Onsager's bound for 16 ions in a round harmonic trap

16 classical point ions move in three dimensions: 4 of kind A (charge q = 2, stiffness s = 1), 8 of kind B (charge q = 1, stiffness s = 2) and 4 of kind C (charge q = 1, stiffness s = 6). A pair at distance r has the energy qq′/r, and the trap gives each particle qsρ²/2, where ρ is its distance from the centre. A charge 4 of the same sign is fixed at the centre. Enclose the lowest energy E₀.

Bounds are rounded outwards (lower ones down, upper ones up). Percentage gaps come from the printed bounds.

Onsager's idea is to smear each charge over a ball of radius a. By Newton's theorem that can only lower the repulsions, and it adds the self-energy 3q²/(5a). The result is a charged fluid, whose energy is convex in its density, so it can't lie below the fluid's equilibrium.

The fluid. A layer that encloses the charge y balances at ρ³ = y/s, and adds (3/2)(sy²)^(1/3) per unit charge, whose integral is 0.9(sy⁵)^(1/3). Stiffer kinds lie inside, with empty gaps between them.
kind | y | ρ | energy
C | 4 to 8 | 0.874 to 1.101 | 35.85
B | 8 to 16 | 1.587 to 2 | 78.91
A | 16 to 24 | 2.52 to 2.884 | 88.28
The total is 203.04.

Smearing also raises a particle's trap energy by (3/10)qsa². The two costs are least at a³ = q/s, when the ball has the fluid's density, and then total 0.9q²/a. The table uses the unrounded a.
kind | a | cost each | cost in all
A | 1.2599 | 2.85732 | 11.43
B | 0.7937 | 1.13393 | 9.07
C | 0.5503 | 1.63541 | 6.54
Subtracting 27.04 gives E₀ ≥ 176.00.

The best of 300 numerical descents gives 176.00 ≤ E₀ ≤ 183.30. Its particles lie at these ρ:
kind | fluid | crystal | 2a | median distance to the nearest particle of any kind
A | 2.52–2.88 | 4 at 2.47 | 2.52 | 1.93
B | 1.59–2.00 | 8 at 1.77–1.80 | 1.59 | 1.42
C | 0.87–1.10 | 4 at 0.97 | 1.10 | 1.36

Overlapping balls account for under 0.1% of the gap (uncertified, from unrounded values): 8 BB pairs within 1.59, the closest at 1.56. The rest is the smeared crystal's energy above the fluid's. Relative to the correlation energy, 19.74, by which the crystal undercuts the 203.04 of the fluid, the gap is 37%. Other shapes, each at its best size, do no better:
smearing | lower bound | gap
hollow spheres | 174.65 | 44%
Gaussian clouds | 175.08 | 42%
balls of one radius, 0.836 | 172.8 | 53%

By the virial theorem the trap holds a third of E₀, so in any ground state its energy is between 58.66 and 61.10.